A strict-correlation bound on the ground state of two electrons hopping on 7 sites of a Lieb lattice

A finite lattice model has two spin-polarized electrons, at most one per site. The sites are A (0,0), B (1,0), C (2,0), D (1,1), E (1,2), F (1,3), G (1,4):

  A B C
    D
    E
    F
    G

The Coulomb pair energy 100/r is rounded to w = 100, 71, 50, 45, 33, 32, 25, 24 at squared distances r² = 1, 2, 4, 5, 9, 10, 16, 17. A trap 5r² around D gives the rounded site energies v = A 10, B 5, C 10, D 0, E 5, F 20, G 45. With n_i counting the particles on site i, the Hamiltonian is Ĥ = T + Σ v_i n_i + W, where W is the total repulsion and T hops with amplitude −t = −5 along the bonds AB, BC, BD, DE, EF, FG. E₀ is its lowest eigenvalue.

Bounds are rounded outwards (lower ones down, upper ones up). Gaps come from the printed numbers.

The pair energies are
    B   C   D   E   F   G
A 100  50  71  45  32  24
B     100 100  50  33  25
C          71  45  32  24
D             100  50  33
E                 100  50
F                     100

Upper bounds. Without hopping, the best configuration (list of occupied sites) is BF, with repulsion 33 and site energy 25, so E₀ ≤ 58. A trial vector from diagonalizing 21 states gives E₀ ≤ 46.34, with ⟨n⟩ = A 0.19, B 0.59, C 0.19, D 0.03, E 0.41, F 0.55, G 0.03 (rounding makes them total 1.99). Gaps are relative to the 11.66 that hopping gains.

Lower bounds. For any potential u, Ĥ = (T + Σ (v_i + u_i) n_i) + (W − Σ u_i n_i). The first part describes free fermions, and is at least the sum of its lowest filled levels, which are rounded down here. The second is classical, and is at least its minimum over the 21 configurations.
1. Take u = 0. The filled levels sum to −5.82 + 1.30 = −4.52. The classical minimum is 24, at AG (tied with CG). So E₀ ≥ 19.48 (gap 230%).
2. Take u = −v, which leaves bare hopping. The filled levels sum to −9.66 − 7.08 = −16.74. The classical minimum is 33 + 25 = 58, at BF. So E₀ ≥ 41.26 (gap 44%).
3. Take the mean field of the trial occupations, Σ_{j≠i} w_ij ⟨n_j⟩, rounded and shifted: u = (30, 3, 30, 78, 29, 0, 23). The filled levels sum to 6.16 + 17.90 = 24.06. The classical minimum is 33 − 101 = −68, at DG. So E₀ ≥ −43.94 (gap 774%).
4. Maximize over u, which is Kohn–Sham theory with the strictly correlated functional, and round: u = (32, 36, 32, 52, 32, 16, 0). The filled levels sum to 29.94 + 33.65 = 63.59. The classical minimum is 45 − 64 = −19, at AE (tied with BF, CE and DG). So E₀ ≥ 44.59 (gap 15%).

Before u is rounded, mixtures of the free ground states and of the classical minima share one density, A 0.19, B 0.55, C 0.19, D 0.07, E 0.39, F 0.55, G 0.07 (uncertified; rounding makes them total 2.01). The determinant of the filled levels is itself a trial state, with energy at most 48.1. The gap of 1.75 has two sources: the trial vector lies 0.49 above step 4's sum of levels and 1.26 above its classical minimum. Eight of the vector's likeliest configurations are
configuration | repulsion W | Σu | W − Σu above its minimum | probability
BF | 33 | 52 | 0 | 0.343
BE | 50 | 68 | 1 | 0.225
AF | 32 | 48 | 3 | 0.093
CF | 32 | 48 | 3 | 0.093
AE | 45 | 64 | 0 | 0.093
CE | 45 | 64 | 0 | 0.093
DF | 50 | 68 | 1 | 0.021
BG | 25 | 36 | 8 | 0.018

Changing the hopping, with u optimized anew and each gap relative to that hopping's gain:
t | E₀ ≥, with u = 0 | E₀ ≥, best u | E₀ ≤ | gap
2 | 26.7 | 53.54 | 54.57 | 30%
5 | 19.4 | 44.59 | 46.34 | 15%
20 | −25.3 | −4.10 | −0.41 | 6.3%
50 | −122.4 | −103.91 | −99.10 | 3.1%
200 | −622.0 | −605.49 | −599.76 | 0.87%